Closed-form bounds for a C₂₀H₁₄ hydrocarbon with four hexagons in the Hubbard model

The molecule is C₂₀H₁₄, with the SMILES C=CC1=C2C3=CC=CC=C3C=C3C=CC(=C)C(=C32)C=C1. Its 20 carbons, numbered in that order, have one π orbital each, and the 23 bonds are 1–2–…–16, 17–18, 19–20, 3–20, 4–18, 5–10, 12–18, 15–17 and 17–19. The Hamiltonian is H = −t Σ hᵢⱼ + U Σ nᵢ↑nᵢ↓, where hᵢⱼ = Σσ (c†ᵢσ cⱼσ + h.c.) hops along a bond. Here t = 1 and U = 6, so energies are in units of t.

We bracket E₀, the lowest energy of this finite lattice model with 20 π electrons, from the bond graph and its spectrum. Working figures are rounded, while bounds come from interval arithmetic.

Bounds are rounded outwards (lower ones down, upper ones up), and working figures to the nearest. Gaps and percentages come from the printed bounds.

The graph is bipartite, with the 10 atoms 1, 3, 5, 7, 9, 11, 13, 15, 18 and 19 on one sublattice and 10 on the other, so by Lieb's theorem the ground state has spin 0. Its adjacency matrix A has no zero eigenvalues, and the eigenvalues are ±x, where y = x² solves y¹⁰ − 23y⁹ + 219y⁸ − … + 25 = 0. So x = 2.56166, 2.11920, 1.92676, 1.60465, 1.30074, 1.23222, 1.10597, 0.84549, 0.64528 and 0.30803. Dropping the repulsion gives E₀ ≥ −2Σx ≥ −27.300.

Langer and Mattis's bound splits H − 30 by spin, into two copies of Tσ + 1.5Σsᵢ(nᵢσ − ½), where Tσ is one spin's hopping and sᵢ = 2nᵢ,−σ − 1 = ±1 is conserved. With s the diagonal matrix of those signs, each is at least −½tr√(A² + 2.25 − 1.5(As + sA)). Changing sign on one sublattice reverses only the last term, so by concavity it can be dropped:
E₀ ≥ 30 − tr√(A² + 2.25) ≈ 30 − 2(2.9685 + 2.5963 + 2.4418 + 2.1966 + 1.9854 + 1.9412 + 1.8636 + 1.7219 + 1.6329 + 1.5313) = −11.7590, and the certified bound is E₀ ≥ −11.760.

Counting closed walks avoids the eigenvalues. From tr A² = 46, Jensen's inequality gives E₀ ≥ 30 − 20√(23/10 + 2.25) ≥ −12.662. The graph has 23 bonds, 34 two-bond paths, 51 three-bond paths, eight three-armed stars and four 6-cycles, so tr A⁴ = 2×23 + 4×34 = 182 and tr A⁶ = 2×23 + 12×34 + 6×51 + 12×8 + 12×4 = 904. The Gauss rule with these moments of y = x² has nodes at the roots of 127y² − 809y + 705, 1.042 and 5.328, with weights 14.130 and 5.870. It can only overestimate √(y + 2.25), whose fourth derivative is negative, so E₀ ≥ −11.797, which recovers 96% of the 0.902 that Jensen lost.

For upper bounds, let the two spins fill the negative levels of −A with opposite staggered potentials ±Δ. At Δ = 2.6, with ω = √(x² + Δ²), each eigenvalue ±x contributes −x²/ω to the hopping energy and Δ/ω to the total staggered moment.

x | eigenvalues | ω | x²/ω | Δ/ω
2.56166 | 2 | 3.64995 | 1.79786 | 0.71234
2.11920 | 2 | 3.35425 | 1.33890 | 0.77514
1.92676 | 2 | 3.23611 | 1.14718 | 0.80343
1.60465 | 2 | 3.05531 | 0.84276 | 0.85098
1.30074 | 2 | 2.90722 | 0.58197 | 0.89433
1.23222 | 2 | 2.87721 | 0.52772 | 0.90365
1.10597 | 2 | 2.82545 | 0.43291 | 0.92021
0.84549 | 2 | 2.73402 | 0.26147 | 0.95098
0.64528 | 2 | 2.67888 | 0.15543 | 0.97055
0.30803 | 2 | 2.61818 | 0.03624 | 0.99306

The hopping energy is −14.24488, and the moment per atom is m = 0.877467. Each atom's double occupancy is (1 − mᵢ²)/4, and uneven moments only lower the total, so this spin-density wave's repulsion is at most 30(1 − m²) ≈ 6.90155, and E₀ ≤ −7.343. A self-consistent unrestricted determinant reaches −7.371, with |n↑ − n↓| = 0.95 (16), 0.94 (1), 0.89 (2, 6, 7, 8, 9, 11, 13, 14, 19, 20), 0.85 (4, 18) and 0.84 (3, 5, 10, 12, 15, 17) on the atoms in brackets.

A product of singlets puts the six-electron ground state on the hexagons {3, 4, 17, 18, 19, 20} and {5, 6, 7, 8, 9, 10} (at most −2.6485 each) and the two-electron one on 1–2, 11–12, 13–14 and 15–16 (3 − √13 = −0.6056 each). The other seven bonds average to zero, so E₀ ≤ −7.719.

With the product of singlets, −11.760 ≤ E₀ ≤ −7.719, a gap of 52% of that state's binding energy from separate atoms. The ground state is also a trial state at any other U′, with energy E₀ + (U′ − 6)D, where D = Σ⟨nᵢ↑nᵢ↓⟩. Langer and Mattis's bound is −19.564 at U′ = 2 and −4.767 at U′ = 18.5, so (−4.767 + 7.719)/12.5 ≤ D ≤ (−7.719 + 19.564)/4. The mean double occupancy D/20 therefore lies between 0.011 and 0.149.